Casimir bounds for a Heisenberg magnet on an infinite chain of linked squares

Site i has spin sᵢ and spin vector Sᵢ (ħ = 1). H is the sum of h over all shifts of the site numbers by multiples of 4. Enclose the ground-state energy per cell, e₀, for
  (a) h = 3S₁·S₂ + 3S₁·S₃ + 3S₂·S₄ + 3S₃·S₄ + 2S₄·S₅, with spin 3/2 on site 1; 1/2 on sites 2, 3 and 4
  (b) h = 3S₁·S₂ + 3S₁·S₃ + S₂·S₄ + S₃·S₄ + 3S₄·S₅, with all spins 3/2
  (c) h = 2S₁·S₂ + 2S₁·S₃ + 3S₂·S₄ + 3S₃·S₄ + 3S₄·S₅, with all spins 1

Bounds are rounded outwards (lower ones down, upper ones up). Percentages come from the rounded numbers as printed.

(a) Giving each term its own lowest eigenvalue, e₀ ≥ −29/2. Larger blocks can do better, and the addition of angular momenta solves some of them. Translates of a term count as the same term.

If the spins of two groups of sites add up to p ≥ q, the scalar product of their spin vectors is at least −q(p + 1). Allowing stars (a site with some of its neighbours), write h as the sum of the left sides in
  2S₁·(S₂ + S₃) ≥ −2·1·(5/2) = −5
  S₂·(S₁ + S₄) ≥ −(1/2)·3 = −3/2
  S₃·(S₁ + S₄) ≥ −3/2
  2S₄·(S₂ + S₃ + S₅) ≥ −2·(1/2)·(7/2) = −7/2
The shared terms add up: 2 + 1 = 3 for S₁·S₂, S₁·S₃; 1 + 2 = 3 for S₂·S₄, S₃·S₄. So e₀ ≥ −23/2 = −11.5. Allowing bipartite blocks (two groups with every bond between them) gains nothing.

For an upper bound, take the state, repeated every four sites, with
  S₄ + S₆ + S₇ (spin 3/2) and S₅ coupled to spin 0, with scalar product −15/4
In a group of sites at its largest spin p, Sᵢ acts as sᵢ/p times the group's spin, and an inner bond gives sᵢsⱼ. A bond between separate factors of the state gives ⟨Sᵢᶻ⟩⟨Sⱼᶻ⟩. This gives ⟨h⟩ = 3·(−5/4) + 3·(−5/4) + 2·(−5/4) = −10.

Hence −11.5 ≤ e₀ ≤ −10, a gap of 15% of the trial energy's depth below the spectrum's mean (at 0). A ring of 8 sites gives −10.950 (uncertified).

(b) Term by term, e₀ ≥ −165/4.

Allowing stars, write h as the sum of the left sides in
  S₁·(S₂ + S₃) ≥ −(3/2)·4 = −6
  2S₅·(S₄ + S₆ + S₇) ≥ −2·(3/2)·(11/2) = −33/2
  S₄·(S₂ + S₃ + S₅) ≥ −(3/2)·(11/2) = −33/4
Here 1 + 2 = 3 for S₁·S₂, S₁·S₃; 2 + 1 = 3 for S₄·S₅. So e₀ ≥ −123/4 = −30.75. Allowing bipartite blocks gains nothing.

For an upper bound, take the state, repeated every eight sites, with
  S₄ + S₆ + S₇ (spin 9/2) and S₅ coupled to spin 3 down, with scalar product −33/4 and ⟨S₄ᶻ⟩ = ⟨S₆ᶻ⟩ = ⟨S₇ᶻ⟩ = −11/8, ⟨S₅ᶻ⟩ = 9/8
  S₈ + S₁₀ + S₁₁ (spin 9/2) and S₉ coupled to spin 3 up, with scalar product −33/4 and ⟨S₈ᶻ⟩ = ⟨S₁₀ᶻ⟩ = ⟨S₁₁ᶻ⟩ = 11/8, ⟨S₉ᶻ⟩ = −9/8
The moments follow from a rule: if spins p and q are coupled to total spin S with Sᶻ = S, the first has the mean z component [S(S+1) + p(p+1) − q(q+1)]/(2S + 2). Two cells give e₀ ≤ [3·(−11/4) + 3·(−11/4) + (11/8)·(−11/8) + (11/8)·(−11/8) + 3·(−11/4) + 3·(−11/4) + 3·(−11/4) + (−11/8)·(11/8) + (−11/8)·(11/8) + 3·(−11/4)]/2 = −913/32 ≤ −28.5312.

Hence −30.75 ≤ e₀ ≤ −28.5312, a gap of 7.8% of the trial energy's depth below the spectrum's mean (at 0).

(c) Term by term, e₀ ≥ −26.

Allowing stars, write h as the sum of the left sides in
  2S₁·(S₂ + S₃) ≥ −2·1·3 = −6
  3S₄·(S₂ + S₃ + S₅) ≥ −3·1·4 = −12
So e₀ ≥ −18. Allowing bipartite blocks gains nothing.

For an upper bound, take the state, repeated every four sites, with
  S₁ + S₄ (spin 2) and S₂ + S₃ (spin 2) coupled to spin 0, with scalar product −6
This gives ⟨h⟩ = 2·(−3/2) + 2·(−3/2) + 3·(−3/2) + 3·(−3/2) = −15.

Hence −18 ≤ e₀ ≤ −15, a gap of 20% of the trial energy's depth below the spectrum's mean (at 0). A ring of 8 sites gives −17.175.